Effective mass along ∇x from the ground state's density, in a simple cubic lattice with space group Pm3̄m

In the infinite continuum, H = −∇² + (∇²√ρ)/√ρ has ground state √ρ, where

ρ = 1 − 0.06 C₁ + 0.1 C₂ + 0.3 C₃
C₁ = cos x + cos y + cos z
C₂ = cos(x + y) + cos(x − y) + cyclic
C₃ = cos x cos y cos z

For small k along ∇x the lowest band is φ|k|². Bound φ = m/m*, which is also a mean-field condensate's superfluid fraction at this density. “+ cyclic” adds the two images, under x → y → z → x, of all the terms before it in its sum.

Bounds are rounded outwards (lower ones down, upper ones up). Percentages come from the printed numbers.

For periodic u, the state √ρ exp(iκ(x + u)) has energy κ²J, where J = ⟨ρ|∇(x + u)|²⟩ is a mean over the cell. The best u is exact to order κ², so φ = min J. Subdividing the cell proves 0.43 ≤ ρ ≤ 1.73, so φ ≥ 0.43. By Cauchy–Schwarz, any conserved current also gives a lower bound. A uniform one gives φ ≥ 1/⟨1/ρ⟩ ≥ 0.94, and straight streamlines (Leggett) the mean of each line's harmonic mean, φ ≥ 0.96. At fixed x, ρ averages to 1 − 0.06 cos x, so the best u(x) gives the harmonic mean of that, φ ≤ 0.999.

Any u has a residual r = ∇·ρ∇(x + u), and correcting it would lower J by exactly ⟨r (−∇·ρ∇)⁻¹ r⟩. Replacing ρ there by its extremes puts the minimum between J − R/0.43 and J − R/1.73, where R = ⟨r (−∇²)⁻¹ r⟩. These twelve waves are needed, with −∇²f = tf:

wave | t | mean square
f₁ = sin x | 1 | 1/2
f₂ = sin x cos y + sin x cos z | 2 | 1/2
f₃ = sin x cos y cos z | 3 | 1/8
f₄ = sin 2x | 4 | 1/2
f₅ = sin 2x cos y + sin 2x cos z | 5 | 1/2
f₆ = sin x cos 2y + sin x cos 2z | 5 | 1/2
f₇ = sin 2x cos y cos z | 6 | 1/8
f₈ = sin x cos 2y cos z + sin x cos y cos 2z | 6 | 1/4
f₉ = sin 2x cos 2y + sin 2x cos 2z | 8 | 1/2
f₁₀ = sin 2x cos 2y cos z + sin 2x cos y cos 2z | 9 | 1/4
f₁₁ = sin x cos 2y cos 2z | 9 | 1/8
f₁₂ = sin 2x cos 2y cos 2z | 12 | 1/8

∇x·∇C₁ = −f₁, ∇x·∇C₂ = −2 f₂ and ∇x·∇C₃ = −f₃. So u = 0 has r = 0.06 f₁ − 0.2 f₂ − 0.3 f₃ and R = 0.06²×(1/2)/1 + 0.2²×(1/2)/2 + 0.3²×(1/8)/3 ≈ 0.01555, giving 0.963 ≤ φ ≤ 0.992. Next vary u in f₁, f₂ and f₃.

−∇·(C₁∇f₁) = f₂ + f₄
−∇·(C₂∇f₁) = 2 f₃ + 2 f₅
−∇·(C₃∇f₁) = f₇
−∇·(C₁∇f₂) = f₁ + 4 f₃ + (3/2) f₅ + (3/2) f₆
−∇·(C₂∇f₂) = f₂ + 2 f₄ + 6 f₇ + 3 f₈ + 2 f₉
−∇·(C₃∇f₂) = (1/2) f₅ + f₁₀
−∇·(C₁∇f₃) = f₂ + 2 f₇ + 2 f₈
−∇·(C₂∇f₃) = (1/2) f₁ + (3/2) f₅ + (3/2) f₆ + (5/2) f₁₀ + (5/2) f₁₁
−∇·(C₃∇f₃) = (1/4) f₄ + (1/2) f₉ + (3/4) f₁₂

With coefficients c₁, c₂ and c₃, J = 1 − 0.06 c₁ + 0.2 c₂ + 0.075 c₃ + 0.5 c₁² − 0.06 c₁c₂ + 0.05 c₁c₃ + 1.05 c₂² − 0.06 c₂c₃ + 0.375 c₃². Near its minimum, u = 0.06 f₁ − 0.1 f₂ − 0.11 f₃ has J ≈ 0.984358 and
r = −0.0005 f₁ + 0.007 f₂ − 0.006 f₃ + 0.03185 f₄ + 0.0105 f₅ + 0.0075 f₆ + 0.0288 f₇ + 0.0168 f₈ + 0.0365 f₉ + 0.0575 f₁₀ + 0.0275 f₁₁ + 0.02475 f₁₂.
Then R ≈ 0.000378 (its largest parts being 34% from f₄, 24% from f₁₀ and 22% from f₉), so 0.98347 ≤ φ ≤ 0.98414. The best u has the symmetry of ∇x·∇ρ, and all such waves up to a cutoff give:

symmetrized waves in u | J ≤ | φ ≥ | φ ≤ | width/(1 − φ) | time
3 with t ≤ 3 | 0.98435 | 0.98352 | 0.98414 | 3.9% | 1 ms
8 with t ≤ 6 | 0.98419 | 0.98374 | 0.98408 | 2.1% | 1 ms
19 with t ≤ 13 | 0.983981 | 0.983965 | 0.983977 | 0.075% | 1 ms
44 with t ≤ 25 | 0.98397340 | 0.98397293 | 0.98397329 | 0.0022% | 2 ms

So 1.01628774 ≤ m*/m ≤ 1.01628813. Second order in ρ − 1 gives 1 − 0.01555, which is provably too high, by about 3.0% of 1 − φ.

Changing the modulation gives:

ρ | second order | certified φ
1 − 0.03 C₁ + 0.05 C₂ + 0.15 C₃ | 0.9961 | [0.9960, 0.9961]
1 + 0.1 C₂ + 0.3 C₃ | 0.9863 | [0.9862, 0.9863]
1 − 0.06 C₁ + 0.3 C₃ | 0.9945 | [0.9943, 0.9944]
1 − 0.06 C₁ + 0.1 C₂ | 0.9882 | [0.9887, 0.9888]